Temple's bound with a proved gap for a 16-site piece of the square lattice in the Hubbard model

The sites, with one orbital each, lie on a square grid:

 1   2       3   4
 5   6   7   8   9
10  11      12
    13  14  15
        16

The 19 nearest-neighbour bonds are 1–2, 3–4, 5–6–7–8–9, 10–11, 13–14–15, 1–5, 2–6, 3–8, 4–9, 5–10, 6–11, 8–12, 11–13, 12–15 and 14–16. The Hamiltonian is H = −Σ tᵢⱼhᵢⱼ + U Σ nᵢ↑nᵢ↓, where hᵢⱼ = Σσ (c†ᵢσ cⱼσ + h.c.) hops along a bond. The hopping tᵢⱼ is 0.5 on 5–6, and 1 on the other bonds, with U = 6.

With four electrons and total spin 0, this finite lattice model has 5,440 multiplets, with energies E₀ ≤ E₁ ≤ …. We bound E₀ from both sides, using only products of the Hamiltonian with vectors.

Bounds are rounded outwards: lower ones (including Temple's ρ) down, and upper ones (the mean energies) up. Differences and percentages come from the printed numbers.

Temple's inequality says that a state with mean energy m and variance σ² gives E₀ ≥ m − σ²/(ρ − m), provided that m < ρ ≤ E₁. It follows from ⟨(H − E₀)(H − ρ)⟩ ≥ 0. A Ritz value for E₁ is an upper bound, so it can't serve as ρ. But the repulsion is positive, so no level Eⱼ falls as U grows, and at U = 0 all are known. The one-electron levels are ±2.513, ±2.225, ±1.862, ±1.213, ±1.088, ±0.867, ±0.330 and 0 (twice). Listing their occupations from the lowest up, the free singlets begin:

level | occupations | energy
E₀ | 22 | −9.476
E₁ | 211 | −9.113
E₂ | 121 | −8.825
E₃ | 202 | −8.750
E₄ | 2101 | −8.464
E₅ | 112 | −8.462

The free E₁ gives ρ = −9.114, but at U = 6 the best trial state has m = −8.596046, which is above it. So start from E₄ ≥ −8.465 and raise U in steps, with the start and the steps planned from the numerical low spectrum up to the final U. Eⱼ ≥ x means that at most j levels lie below x, so finding i of them in a window under x leaves at most j − i below the window, there and at all larger U. Residuals verify each value to 10⁻⁴ (0.08 s in all, without the planning).

U | known | eigenvalues found below that | conclusion
0.95 | E₄ ≥ −8.465 | −8.4727 | E₃ ≥ −8.473
1.65 | E₃ ≥ −8.473 | −8.4814 | E₂ ≥ −8.482
5.3 | E₂ ≥ −8.482 | −8.4901 | E₁ ≥ −8.491

So ρ = −8.491 is valid at U = 6, whereas such a chain from E₂ or E₃ is estimated to end near −8.83 or −8.77. The trial states are Lanczos vectors grown from the free ground singlet, which has Σ⟨nᵢ↑nᵢ↓⟩ = 0.0075 + 0.0107 + 2×0.0258 + 0.0146 + 0.0191 + 0.0521 + 0.0110 + 0.1194 + 0.0147 + 0.0404 + 0.0106 + 0.0038 + 0.0008 + 0.0010 + 0.00002 ≈ 0.3573, and so m ≈ −9.476 + 6×0.3573. The tridiagonal matrix begins with −7.33, 2.19, 6.38, 3.93, 2.38 on its diagonal and 3.22, 4.07, 8.27, 4.40 beside it. Lehmann's bound is Temple's for the vector of the same Krylov space that makes it highest. Widths are shares of the 1.26 that m gains in all.

Lanczos steps | m ≥ E₀ | σ² | ρ − m | Temple | width | Lehmann | width
0 | −7.332 | 10.4 | −1.159 | no bound | – | no bound | –
1 | −8.320 | 1.42 | −0.171 | no bound | – | no bound | –
2 | −8.425 | 0.529 | −0.066 | no bound | – | no bound | –
3 | −8.49629 | 0.181 | 0.00529 | −42.8 | 2723% | −40.7 | 2556%
4 | −8.517926 | 0.1099 | 0.026926 | −12.6 | 324% | −11.14 | 208%
6 | −8.5446 | 0.0540 | 0.0536 | −9.56 | 81% | −8.94 | 31%
8 | −8.562 | 0.0452 | 0.071 | −9.20 | 51% | −8.73 | 13%
10 | −8.573 | 0.0231 | 0.082 | −8.86 | 23% | −8.649 | 6.0%
12 | −8.580 | 0.0144 | 0.089 | −8.75 | 13% | −8.618 | 3.0%
15 | −8.5871 | 0.0142 | 0.0961 | −8.74 | 12% | −8.605 | 1.4%
20 | −8.5955 | 0.00242 | 0.1045 | −8.619 | 1.9% | −8.5996 | 0.33%
25 | −8.59603 | 0.0000662 | 0.10503 | −8.59667 | 0.051% | −8.59630 | 0.021%
30 | −8.596046 | 0.00000136 | 0.105046 | −8.596059 | 0.0010% | −8.596054 | 0.00063%

Taking E₀ ≈ −8.596046, after 15 steps the upper bound is off by 0.0089 and Temple's by 0.14. The inequality allows the admixed states to sit at ρ, 0.105 above E₀, while their typical excitation energy σ²/(m − E₀) is 0.0142/0.0089 ≈ 1.6. The numerical E₁ ≈ −8.452 in place of ρ would narrow Temple's last bracket by a factor of 1.37. Temple's last bound is −8.596059, and Lehmann's best gives −8.596054 ≤ E₀ ≤ −8.596046. This singlet is nondegenerate, with the next at least 0.105046 higher.